The Hartree–Fock weight in H₂CPH₂⁺, from energy moments

H₂CPH₂⁺ has the twofold axis z pointing from C to P, and its two ends twisted by τ from the planar (yz) form. It has C–H = 1.10 Å, C–P = 1.64 Å, P–H′ = 1.40 Å, ∠HCP = 121°, ∠H′PC = 121° and τ = 0°. Ĥ is the Coulomb Hamiltonian of 10 electrons (14 more are frozen) in 9 orbitals: 6a₁² 2b₂² 7a₁² 3b₂² 2b₁² of Hartree–Fock (RHF) in cc-pVDZ, and the span of their 4 most occupied MP2 natural virtuals. Its rounded integrals define a finite-basis problem, not the continuum one. Energies are in mEh, with totals counted from E(RHF) = −380.612 Eh. The Fock levels are 6a₁ −1047 (38% on P), 2b₂ −878 (35% on C), 7a₁ −827 (43% on C), 3b₂ −797 (38% on H′), 2b₁ −625 (60% on P), 3b₁ −112 (60% on C), 8a₁ 74 (50% on H′), 4b₂ 131 and 9a₁ 228 (54% on P). Percentages are uncertified weights of orbitals on sets of like atoms and, below, of vectors in excitations i → a of the RHF determinant (only the largest are listed).

ψ is the lowest of 1408 ¹A₁ states (in C₂v), with energy E₀. Bound w = |⟨Φ|ψ⟩|², for the RHF determinant Φ, from its Lanczos coefficients a_k (diagonal) and b_k, which encode its energy moments, and a sharp floor under the second level. Bounds are rounded outwards. Widths are taken from the printed bounds; other table entries, intermediate steps and diagnostics use unrounded values.

As exceptions, (V/D)², the share of the variance and the share of the slack come from the printed numbers.

The second ¹A₁ level (85% 2b₁ → 3b₁), rounded down, is β = 251. A verified Cholesky factorization of Ĥ − β plus a rank-one term proves that only ψ lies below it (this step needs the whole matrix, and is not timed below). So w is Φ's whole weight below 251. These are the heaviest excitations in ψ, each with the norm V and mean energy D of its part of ĤΦ, and the first-order weight (V/D)² (all uncertified):
excitation | coupling V | energy D | (V/D)² | weight in ψ
2b₁² → 3b₁² | 115 | 518 | 0.049 | 0.032
7a₁ 2b₁ → 3b₁ 9a₁ | 129 | 1143 | 0.013 | 0.0075
6a₁ 2b₁ → 3b₁ 8a₁ | 52 | 1022 | 0.0026 | 0.0032
7a₁ 2b₁ → 3b₁ 8a₁ | 62 | 963 | 0.0041 | 0.0024
3b₂² → 8a₁² | 49 | 1229 | 0.0016 | 0.0017

Their V² make up 48% of the variance, b₁² = 284.86². With a₁ = 0, Cantelli's inequality gives w ≥ 251²/(251² + 284.86²) ≈ 0.437. Next, a₂ = 1337.56, so the Ritz values are 668.78 ∓ √(668.78² + 284.86²) = −58.14 and 1395.70. As E₀ is below the first, averaging (Ĥ − 1395.70)² in Φ gives w ≤ (284.86² + 1395.70²)/1453.84² ≈ 0.961 (Gauss). For the other side, the pivots of the Lanczos matrix minus β start from d₁ = −251, with d₂ = 1337.56 − 251 + 284.86²/251 = 1409.8. Closing the chain with a* = β + b₂²/d₂ = 251 + 568.67²/1409.8 = 480.4 makes β an eigenvalue, with the levels −93.5, 251 and 1660.5 (Gauss–Radau) and the lowest eigenvector (1, −0.3283, 0.3253). No spectrum with these moments has less weight below β (Chebyshev–Markov–Stieltjes), so w ≥ 1/(1 + 0.3283² + 0.3253²) ≈ 0.823.

Repeating this for 10 steps (7 ms to find a_k and b_k), the lowest levels also enclose E₀ (Lehmann, Ritz). The last column uses the uncertified w = 0.93193:
k | a_k | b_k | d_k | a* | E₀ ≥ | E₀ ≤ | w ≥ | w ≤ | width/(1 − w)
1 | 0 | 285 | −251 | −72 | −323.3 | 0 | 0.437 | 1 | 8.3
2 | 1338 | 569 | 1410 | 480 | −93.6 | −58.1 | 0.823 | 0.961 | 2.0
3 | 1982 | 1042 | 1502 | 974 | −74.2 | −65.1 | 0.901 | 0.947 | 0.68
4 | 2393 | 1289 | 1419 | 1422 | −70.7 | −67.4 | 0.919 | 0.940 | 0.31
5 | 3000 | 1400 | 1578 | 1493 | −69.6 | −68.2 | 0.9265 | 0.9356 | 0.13
6 | 3288 | 1596 | 1795 | 1670 | −69.11 | −68.62 | 0.9295 | 0.9337 | 0.062
7 | 3745 | 1772 | 2075 | 1764 | −68.95 | −68.74 | 0.9309 | 0.9329 | 0.029
8 | 3727 | 1640 | 1963 | 1621 | −68.875 | −68.798 | 0.93157 | 0.93242 | 0.012
9 | 3265 | 1564 | 1644 | 1740 | −68.852 | −68.820 | 0.93182 | 0.93221 | 0.0057
10 | 3015 | 1605 | 1275 | 2270 | −68.846 | −68.831 | 0.93189 | 0.93208 | 0.0028

At k = 3, 67% of the slack is in the lower bound, whose spectrum puts 0.061 at 251. The true second level has 0.0045, and the heaviest excited levels have 0.0045 at 252 (85% 2b₁ → 3b₁), 0.019 at 455 (81% 2b₁² → 3b₁²) and 0.0070 at 1047 (28% 7a₁ 2b₁ → 3b₁ 9a₁), uncertified. Lowering β to 91 or −5 would leave w ≥ 0.806 or 0.456. Knowing E₀ = −68.84 would give Eckart's w ≥ 251/319.84 ≈ 0.784, and Gordon's w ≤ 1/(1 + (68.84/284.86)²) ≈ 0.945, and then [0.914, 0.937] at k = 2, [0.9272, 0.9336] at k = 3 and [0.9302, 0.9326] at k = 4.

Varying C–P, with new orbitals each time:
C–P | b₁ | a₂ | b₂ | β | w ≥ (Cantelli) | w at k = 2 | w later | heaviest excitation
1.64 Å | 285 | 1338 | 569 | 251 | 0.437 | [0.823, 0.961] | [0.9295, 0.9337] at k = 6 | 3.2% 2b₁² → 3b₁²
1.90 Å | 301 | 1250 | 591 | 149 | 0.196 | [0.667, 0.951] | [0.8930, 0.8980] at k = 8 | 4.7% 2b₁² → 3b₁²
2.20 Å | 303 | 1116 | 587 | 61 | 0.038 | [0.413, 0.940] | [0.8164, 0.8211] at k = 10 | 5.6% 2b₁² → 3b₁²
2.60 Å | 271 | 1039 | 554 | 75 | 0.071 | [0.473, 0.944] | [0.8502, 0.8537] at k = 10 | 3.2% 7a₁² → 8a₁²

So w is lower at 2.20 Å than at any other value shown.